Consistent marginals for the spin-1 XY chain with single-ion anisotropy

Each site n ∈ ℤ has a spin Sₙ of length 1 (ħ = 1), and

H = Σₙ [SˣₙSˣₙ₊₁ + 0.5 SʸₙSʸₙ₊₁ + (Sᶻₙ)²].

Bound the ground-state energy per site, e, by requiring a cluster's density matrix to look translation invariant.

Gaps and percentages come from the printed, rounded numbers, unless stated otherwise.

On S₁S₂S₃, sharing each term equally among its copies gives

K = (1/2) (Sˣ₁Sˣ₂ + Sˣ₂Sˣ₃) + (1/4) (Sʸ₁Sʸ₂ + Sʸ₂Sʸ₃) + (1/3) [(Sᶻ₁)² + (Sᶻ₂)² + (Sᶻ₃)²],

whose translates add up to H. The sectors of K begin at −0.575 for even parity of the number of steps down from all spins up and −(1 + 3√5)/12 ≈ −0.6424 for odd. So e ≥ −0.6424 (bounds are verified and rounded outwards). Averaged over translations, the true state has the same reduced density matrix (marginal) on S₁S₂ and S₂S₃, and minimizing ⟨K⟩ under that condition raises the bound to −0.6226. To see what matters, each row below requires one more operator to have the same mean on all its copies in the cluster. Each was picked for its gain and simplicity, from up to 13 tried at that step.

operator | copies' means in the previous optimal density matrix | e ≥ | part of the full gain so far
(Sᶻₙ)² | 0.28, 0.36, 0.28 | −0.6266 | 80%
(Sˣₙ)² | 0.977, 0.964, 0.977 | −0.6226 | 100%

The multipliers of these conditions add terms that cancel between translates. Rounded, they give the certificate

K′ = 0.5 Sˣ₁Sˣ₂ + 0.5 Sˣ₂Sˣ₃ + 0.25 Sʸ₁Sʸ₂ + 0.25 Sʸ₂Sʸ₃ + 0.2 (Sᶻ₁)² + 0.6 (Sᶻ₂)² + 0.2 (Sᶻ₃)² + 0.2 (Sˣ₁)² − 0.4 (Sˣ₂)² + 0.2 (Sˣ₃)².

The sectors of K′ begin at −0.577 for even parity and −0.62304 for odd. So e ≥ −0.6231. The last row's −0.6226 uses the multipliers before rounding, in a separate certificate.

On S₁…S₄, equal shares give −0.6203, and equal marginals on S₁S₂S₃ and S₂S₃S₄ give −0.6008.

operator | copies' means in the previous optimal density matrix | e ≥ | part of the full gain so far | lost if only this row is dropped (from unrounded values)
(Sᶻₙ)² | 0.28, 0.36, 0.36, 0.28 | −0.6095 | 55% | 47%
SˣₙSˣₙ₊₁ | −0.874, −0.833, −0.874 | −0.6039 | 84% | 9%
(Sˣₙ)²(Sˣₙ₊₁)² | 0.976, 0.964, 0.976 | −0.6010 | 99% | 15%

Rounded, the multipliers of these conditions give

K″ = 0.25 Sˣ₁Sˣ₂ + 0.5 Sˣ₂Sˣ₃ + 0.25 Sˣ₃Sˣ₄ + 0.15 Sʸ₁Sʸ₂ + 0.2 Sʸ₂Sʸ₃ + 0.15 Sʸ₃Sʸ₄ + 0.1 (Sᶻ₁)² + 0.4 (Sᶻ₂)² + 0.4 (Sᶻ₃)² + 0.1 (Sᶻ₄)² + 0.2 (Sˣ₁)²(Sˣ₂)² − 0.4 (Sˣ₂)²(Sˣ₃)² + 0.2 (Sˣ₃)²(Sˣ₄)².

The sectors of K″ begin at −0.600801 for even parity and −0.587 for odd. So e ≥ −0.60081. This beats the last row, because rounding has also made the shares of SʸₙSʸₙ₊₁ unequal. The full −0.6008 uses all the conditions, in a separate certificate.

Matrix-product states of bond dimension χ give e ≤ −0.5874 (χ = 2) and −0.5898 (χ = 4 to 32). The best product state found has −0.5625, so the correlation energy is about 0.0273. The table's three lower bounds impose no condition, equal means for the terms of H, and equal marginals. The gap from the third to −0.5898 is given relative to the correlation energy.

cluster | states | no condition | terms of H | marginals | gap | time
S₁S₂ | 9 | −0.725 | −0.725 | −0.725 | 495% | 0.02 s
S₁S₂S₃ | 27 | −0.6424 | −0.6266 | −0.6226 | 120% | 0.03 s
S₁…S₄ | 81 | −0.6203 | −0.6031 | −0.6008 | 40% | 0.06 s
S₁…S₅ | 243 | −0.611 | −0.5955 | −0.5941 | 16% | 1 s

Hence −0.5941 ≤ e ≤ −0.5898. The lower bound comes from the marginals on S₁…S₅, by a separate certificate that is not printed. On S₁…S₅, operators outside H close 25% of the gap left at −0.5955.

uncertified mean | optimum on 3 spins | on 5 | trial state
SˣₙSˣₙ₊₁ | −0.843 | −0.883 | −0.900
SʸₙSʸₙ₊₁ | −0.210 | −0.128 | −0.111
(Sᶻₙ)² | 0.325 | 0.353 | 0.365
(Sˣₙ)² | 0.969 | 0.983 | 0.986

The optimum has entropy under 0.01 bits on S₁S₂S₃ but 1.06 on S₁S₂, a drop that no translation-invariant state can have. On S₁…S₅ the drop is 1.0 bits.

With coefficient g on O = (Sᶻₙ)², equal marginals within S₁…S₄ and freshly optimized trial states with χ ≤ 16 give:

g | e ≥ | e ≤ | product state | gap | ⟨O⟩ at the optimum | in the trial state
0.25 | −0.9046 | −0.9018 | −0.8789 | 12% | 0.461 | 0.465
0.5 | −0.7936 | −0.7896 | −0.7656 | 17% | 0.426 | 0.433
1 | −0.6008 | −0.5898 | −0.5625 | 40% | 0.344 | 0.365
1.5 | −0.452 | −0.426 | −0.391 | 74% | 0.253 | 0.287
2 | −0.346 | −0.311 | −0.250 | 57% | 0.174 | 0.162